Deep tunnelling of CD₃ in 2-methylcyclopenta-1,3-diene

The CD₃ group of 2-methylcyclopenta-1,3-diene (SMILES CC1=CCC=C1) turns about its C–C bond. In cm⁻¹, on 2π-periodic functions,

H = −2.92 d²/dφ² + V, V = 537(1 − cos 3φ)/2 − 10(1 − cos 6φ)/2.

V was fitted to MP2/def2-TZVP energies along a relaxed scan, and F = 2.92 comes from the reduced moment of inertia; the rounded numbers define H.

The ground state, of energy E₀, has period 2π/3. The lowest level whose state gains a phase exp(2πi/3) over that angle lies higher by δ. Bound δ without subtracting two energies. All claims are about this model, not about experiment.

Bounds on E₀, δ and the integrals M and R are rounded outwards (lower ones down, upper ones up), but the tabulated q± and ψ± to the nearest. Ratios, percentages and bounds on δ come from the printed numbers.

Put θ = 3φ, let ψ be the ground state, and write M = ∫ψ² dθ and R = ∫ψ⁻² dθ over one period. Write the other state as fψ, with f(θ + 2π) = exp(2πi/3)f(θ). Then δ = min 26.28∫ψ²|f′|²/∫ψ²|f|². Over any period f changes by √3|f|, so by Cauchy–Schwarz 3|f|² ≤ R∫ψ²|f′|², and δ ≥ 78.84/(MR). Since 4·10 < 537, V rises all the way from θ = 0 to π, and ψ falls. Now try f = 1 + (exp(2πi/3) − 1)t, with t(θ) = R⁻¹∫₀^θ ψ⁻². It has |f|² = 1 − 3t(1 − t), and ψ²t ≤ θ/R up to π, so ∫ψ²|f|² ≥ M − 3π²/R and δ ≤ 78.84/(MR − 3π²).

A rough E₀ is enough. With c = cos θ, exp(2.06c) has local energy 146.9782 − 214.3632c + 121.5218c² ≥ 52.4, which is Barta's lower bound. The state cos^8(θ/2) has ⟨c⟩ = 8/9 and energy 26.28·8²/60 + 537/18 − 10·17/(9·10) ≈ 28.03 + 29.83 − 1.89. So 52.4 ≤ E₀ ≤ 56.

Start at the barrier top with ψ = 1, ψ′ = 0, and follow ψ″ = qψ, q = (V − E₀)/26.28, into the well. By Sturm's comparison a larger q makes ψ larger. On 8 steps of 22.5°, use q₊ = (max V − 52.4)/26.28 or q₋ = (min V − 56)/26.28, with values of ψ± at each step's end:

θ | V | q₋ | q₊ | ψ₋ | ψ₊
180° to 157.5° | 537.0 to 515.1 | 17.47 | 18.44 | 2.68 | 2.79
157.5° to 135° | 515.1 to 453.4 | 15.12 | 17.61 | 12.3 | 14.2
135° to 112.5° | 453.4 to 362.7 | 11.67 | 15.26 | 50.1 | 68.1
112.5° to 90° | 362.7 to 258.5 | 7.705 | 11.81 | 165 | 280
90° to 67.5° | 258.5 to 157.2 | 3.851 | 7.842 | 420 | 929
67.5° to 45° | 157.2 to 73.6 | 0.6713 | 3.988 | 798 | 2390
45° to 22.5° | 73.6 to 19.0 | −1.409 | 0.8083 | 1110 | 4590
22.5° to 0° | 19.0 to 0.0 | −2.131 | −1.272 | held | 6520

The first entries are cosh(4.180π/8) and cosh(4.294π/8). ψ₋ is held constant from the step on which it would turn down, since the true ψ keeps rising. Integrating exactly, M ≤ 2∫ψ₊² ≤ 3.74×10⁷ and R ≤ 2∫ψ₋⁻² ≤ 0.480, which already proves δ ≥ 4.39×10⁻⁶ cm⁻¹. The table refines the steps, and its starred rows use 55.817 ≤ E₀ ≤ 55.818, from 11 plane waves and a Schur complement.

steps | M | R | δ | upper/lower | time
8 | [2080000, 3.74×10⁷] | [0.466, 0.480] | [4.39×10⁻⁶, 8.14×10⁻⁵] | 19 | 1 ms
20 | [5120000, 1.75×10⁷] | [0.4667, 0.4716] | [9.55×10⁻⁶, 3.30×10⁻⁵] | 3.5 | 2 ms
100 | [8020000, 1.14×10⁷] | [0.4674, 0.4698] | [1.47×10⁻⁵, 2.11×10⁻⁵] | 1.44 | 9 ms
500 | [8760000, 1.05×10⁷] | [0.4676, 0.4696] | [1.59×10⁻⁵, 1.93×10⁻⁵] | 1.21 | 30 ms
2500 | [8910000, 1.03×10⁷] | [0.4676, 0.4695] | [1.63×10⁻⁵, 1.90×10⁻⁵] | 1.17 | 200 ms
2500* | [8976000, 9056000] | [0.469357, 0.469379] | [1.854×10⁻⁵, 1.872×10⁻⁵] | 1.0097 | 200 ms
20000* | [9010000, 9022000] | [0.4693664, 0.4693697] | [1.8617×10⁻⁵, 1.8643×10⁻⁵] | 1.0014 | 1.4 s

At 2500 steps the rough E₀ accounts for 94% of ln(upper/lower). In the end E₀ is known to 0.001 cm⁻¹ and δ to 2.6×10⁻⁸, or 0.14% of itself; subtraction would need both levels to 10 digits (uncertified, it gives 1.8630×10⁻⁵). Half a tunnelling period of the CD₃ group in 2-methylcyclopenta-1,3-diene is about 9.0×10⁻⁷ s. Mathieu's deep-well formula 157.68·√(2/π)·s^(3/4)·exp(−4√s), with s = 537/26.28 ≈ 20.4338 and the term −10(1 − cos 6φ)/2 ignored, gives 1.70×10⁻⁵, or 0.913 times the lower bound.

Gaps and ratios use the printed bounds unless stated. Intermediate decimals and uncertified values are each rounded from full precision. The final bounds are the row with 20000 steps, and the worked staircase is the first row.